The one-dimensional exponential model of H₅⁺

Four electrons on a continuous line repel by w(r) = exp(−r/2), in atomic units. Fixed nuclei of charges 1, 1, 1, 1 and 1 at x = −6, −3, 0, 3 and 6 attract each with v(x) = −exp(−|x + 6|/2) − exp(−|x + 3|/2) − exp(−|x|/2) − exp(−|x − 3|/2) − exp(−|x − 6|/2). E is the lowest singlet, and E′ the second singlet. Nuclear repulsion is not included.

Bounds, including those on v, orbital energies and Onsager's cost, are rounded outwards (lower ones down, upper ones up). Gaps come from the printed numbers.

Cutting the line at ±15 with Neumann conditions can only lower E, and v ≥ −0.015 outside. With one, two, three or four electrons out there, their repulsion dropped and the rest bounded as below, the energy is at least −3.120 − 0.015 = −3.135, −2.314 − 2 × 0.015 = −2.344, −1.261 − 3 × 0.015 = −1.306 or −4 × 0.015 = −0.060. So a lower bound for |x| < 15 holds on the whole line, up to −3.135.

At the nuclei, v(0) = −exp(−3) − exp(−1.5) − 1 − exp(−1.5) − exp(−3) = −1.546, v(3) = −exp(−4.5) − exp(−3) − exp(−1.5) − 1 − exp(−1.5) = −1.507 and v(6) = −exp(−6) − exp(−4.5) − exp(−3) − exp(−1.5) − 1 = −1.287. Inside the cuts, orbitals 1 to 5 have energies of at least −1.261, −1.153, −1.026, −0.866, −0.760. Dropping w gives E ≥ −2 × 1.261 − 2 × 1.153 = −4.828.

Onsager: w is positive definite, so the four electrons with countercharges 0.6, 0.8, 0.7, 0.8 and 0.6 at −6, −3, 0, 3 and 6 have energy ≥ 0, self-terms included. In place of their repulsion, v becomes −0.4 exp(−|x + 6|/2) − 0.2 exp(−|x + 3|/2) − 0.3 exp(−|x|/2) − 0.2 exp(−|x − 3|/2) − 0.4 exp(−|x − 6|/2), at a cost of ½(4 + 0.6² + 0.8² + 0.7² + 0.8² + 0.6²)w(0) + 2.08w(3) + 1.48w(6) + 0.96w(9) + 0.36w(12) ≤ 3.795. The new levels inside the cuts give E ≥ −2 × 0.329 − 2 × 0.289 − 3.795 = −5.031, worse than dropping w.

A preliminary trial state gives E ≤ −3.69. Bazley's inequality w ≥ P[P(w + c)⁻¹P]⁻¹P − c holds for any projection P and shift c > 0. If P keeps the orbital products with energy under the cutoff −3.69 + 6c, all others stay at or above −3.69, and a finite matrix gives the bound. Projected singly, the pairs in the orbitals (1,1,2,2), even or odd under exchange, would trade means for harmonic means:
pair | number | ⟨w⟩ | 1/⟨1/(w + 0.05)⟩ − 0.05
(1,1) even | 1 | 0.409 | 0.235
(1,2) odd | 3 | 0.286 − 0.143 ≈ 0.143 | 0.087
(1,2) even | 1 | 0.286 + 0.143 ≈ 0.429 | 0.265
(2,2) even | 1 | 0.307 | 0.103
First order is about −4.828 + 0.409 + 3 × 0.143 + 0.429 + 0.307 ≈ −3.254. The cutoff −3.39 keeps 128 singlets and gives −3.714. The best trial state's main configurations in the first eight orbitals have these uncertified weights.
orbitals | energy | in that matrix's lowest state | in the best trial state
(1,1,2,2) | −2 × 1.261 − 2 × 1.153 = −4.828 | 0.2800 | 0.2713
(1,1,2,4) | −2 × 1.261 − 1.153 − 0.866 = −4.541 | 0.2356 | 0.2316
(1,2,2,3) | −1.261 − 2 × 1.153 − 1.026 = −4.593 | 0.1483 | 0.1487
(1,2,2,5) | −1.261 − 2 × 1.153 − 0.760 = −4.327 | 0.0497 | 0.0512
(1,1,3,3) | −2 × 1.261 − 2 × 1.026 = −4.574 | 0.0419 | 0.0409
(1,2,3,4) | −1.261 − 1.153 − 1.026 − 0.866 = −4.306 | 0.0396 | 0.0408
(1,1,3,5) | −2 × 1.261 − 1.026 − 0.760 = −4.308 | 0.0369 | 0.0363
all others | – | 0.1680 | 0.1792

Rayleigh–Ritz with walls at ±15 gives upper bounds, and gaps are relative to w's effect, 1.12.
c | cutoff | Neumann states | lower | upper | gap | time
0.05 | −3.39 | 128 | −3.714 | −3.697 | 1.5% | 0.11 s
0.15 | −2.79 | 416 | −3.7084 | −3.7054 | 0.27% | 0.24 s
0.3 | −1.89 | 1445 | −3.7073 | −3.7058 | 0.13% | 1.4 s
At the fixed cutoff −2.79, c = 0.0075 gives −3.7101, c = 0.075 gives −3.7089, c = 0.15 gives −3.7084 and c = 0.165 gives only the omitted states' −2.79 − 6 × 0.165 = −3.78. Altogether −3.7073 ≤ E ≤ −3.7058.

The same method encloses the other state.
state | bound without w (inside the cuts) | main orbitals and weight | lower | upper | minus E
second singlet | −4.701 | (1,2,2,3), 14% | −3.6275 | −3.6249 | [0.0783, 0.0824]

Moving the five nuclei gives:
spacings | nuclear repulsion | that plus E | E′ − E
2, 2, 2, 2 | 4w(2) + 3w(4) + 2w(6) + w(8) = 1.9954 | [−2.7647, −2.7583] | [0.2374, 0.2509]
2.5, 2.5, 2.5, 2.5 | 4w(2.5) + 3w(5) + 2w(7.5) + w(10) = 1.4460 | [−2.7118, −2.7079] | [0.1392, 0.1474]
3, 3, 3, 3 | 4w(3) + 3w(6) + 2w(9) + w(12) = 1.06658 | [−2.6408, −2.6392] | [0.0783, 0.0824]
3.5, 3.5, 3.5, 3.5 | 4w(3.5) + 3w(7) + 2w(10.5) + w(14) = 0.7971 | [−2.5726, −2.5709] | [0.0405, 0.0450]
4.5, 4.5, 4.5, 4.5 | 4w(4.5) + 3w(9) + 2w(13.5) + w(18) = 0.4574 | [−2.4625, −2.4607] | [0.0069, 0.0130]
The total rises at each step outwards.